Bottom of the lowest band, from local energies, in a tetragonal lattice with space group P4/nmm

A particle in the infinite continuum has H = −∇² + V, where

V = 0.2 C₁ − 0.1 C₂
C₁ = cos z
C₂ = sin x sin z + sin y sin z

The coordinates are the phases bᵢ·r of the cell's reciprocal basis, so ∇² = ∂x² + ∂y² + 0.25∂z², with energies in units of ħ²b₁²/2m. Reciprocal vectors G = (h, j, l) have integer entries, and |G|² = h² + j² + 0.25l². Bound the least energy E₀, which is measured from V's mean.

Bounds are rounded outwards (lower ones down, upper ones up). Percentages come from the printed numbers.

Term by term V ≥ −(0.2×1 + 0.1×2) = −0.4, and subdividing the cell proves V ≥ v = −0.283. To improve on E₀ ≥ −0.283, write H = (∇ + ∇S)†·(∇ + ∇S) + ε, with S real and periodic. Here ε = V + ∇²S − |∇S|² is the local energy of exp(−S). The first term is nonnegative and annihilates exp(−S), so min ε ≤ E₀ ≤ max ε (Barta).

Build S from C₁ and C₂. Each symmetrized wave C below has −∇²C = tC, so its coefficient in ∇Cᵢ·∇Cⱼ is that in CᵢCⱼ times (tᵢ + tⱼ − t)/2.

wave | t | size at most
C₁ | 0.25 | 1
C₂ | 1.25 | 2
C₃ = cos 2z | 1 | 1
C₄ = sin x sin y | 2 | 1
C₅ = sin x sin 2z + sin y sin 2z | 2 | 2
C₆ = sin x sin y cos 2z | 3 | 1
C₇ = cos 2x + cos 2y | 4 | 2
C₈ = cos 2x cos 2z + cos 2y cos 2z | 5 | 2

C₁² = 1/2 + (1/2) C₃, so |∇C₁|² = 1/8 − (1/8) C₃
C₁C₂ = (1/2) C₅, so ∇C₁·∇C₂ = −(1/8) C₅
C₂² = 1/2 − (1/2) C₃ + C₄ − C₆ − (1/4) C₇ + (1/4) C₈, so |∇C₂|² = 5/8 − (3/8) C₃ + (1/4) C₄ + (1/4) C₆ + (3/16) C₇ − (5/16) C₈

For S = s₁C₁ + s₂C₂, ε has mean −0.125 s₁² − 0.625 s₂², and its terms include C₁ times 0.2 − 0.25 s₁ and C₂ times −0.1 − 1.25 s₂.

The coefficients 0.8 and −0.08 would make ∇²S cancel V. Tuned for a term-by-term estimate, S = 0.42 C₁ − 0.08 C₂ gives
ε = −0.02605 + 0.095 C₁ + 0.02445 C₃ − 0.0016 C₄ − 0.0084 C₅ − 0.0016 C₆ − 0.0012 C₇ + 0.002 C₈.
The waves add up to at most 0.14585 in size, so E₀ ≥ −0.1719.

Tuned for the true minimum, S = 0.48 C₁ − 0.071 C₂ gives
ε = −0.031950625 + 0.08 C₁ − 0.01125 C₂ + 0.030690375 C₃ − 0.00126025 C₄ − 0.00852 C₅ − 0.00126025 C₆ − 0.0009451875 C₇ + 0.0015753125 C₈.
Subdivision proves −0.0917 ≤ ε ≤ 0.084 everywhere.

Since min ε is concave in S, it can be maximized numerically, and then proved by subdivision. The listed waves join S in order of their terms' sizes in the last ε above. The shortfall is measured from the upper end of −0.0686401 ≤ E₀ ≤ −0.0686400, which Ritz's method and a Schur complement give in 847 fully symmetric functions (the ground state is positive, so it has that symmetry).

waves in S | rounded coefficients of C₁, C₂ | E₀ ≥ | relative shortfall | time
C₁ and C₂ | 0.48, −0.071 | −0.0916 | 33% | 46 ms
+ C₃, C₅ | 0.62, −0.077 | −0.0791 | 15% | 0.1 s
+ C₄, C₆, C₇, C₈ | 0.62, −0.077 | −0.0747 | 8.8% | 0.4 s
+ 8 more from the previous row's ε | 0.70, −0.080 | −0.06941 | 1.1% | 0.7 s
+ 16 more from the previous row's ε | 0.71, −0.080 | −0.068675 | 0.051% | 1.6 s

Second-order perturbation theory gives −0.2²×(1/2)/0.25 − 0.1²×(1/2)/1.25 ≈ −0.08400, which is provably too low, by about 22% of |E₀|.

Scale V by λ, and compare the first row's bound and relative shortfall with those of the Schur complement on the 4 functions of least t, which lowers λV among the rest to a floor proved afresh for each λ. Barta's bounds use the unrounded coefficients.

λ | E₀ at most | floor of λV | rounded coefficients in S | Barta | Schur
0.25 | −0.005160849 | −0.0708 | 0.18, −0.020 | −0.00957 (85%) | −0.005160930 (0.0016%)
1 | −0.0686400 | −0.283 | 0.48, −0.071 | −0.0916 (33%) | −0.068693 (0.077%)
4 | −0.530 | −1.14 | 1.1, −0.23 | −0.590 (11%) | −0.543 (2.5%)
16 | −2.83 | −4.53 | 2.2, −0.66 | −3.11 (9.9%) | −3.82 (35%)

Barta's bound is the higher only at λ = 16.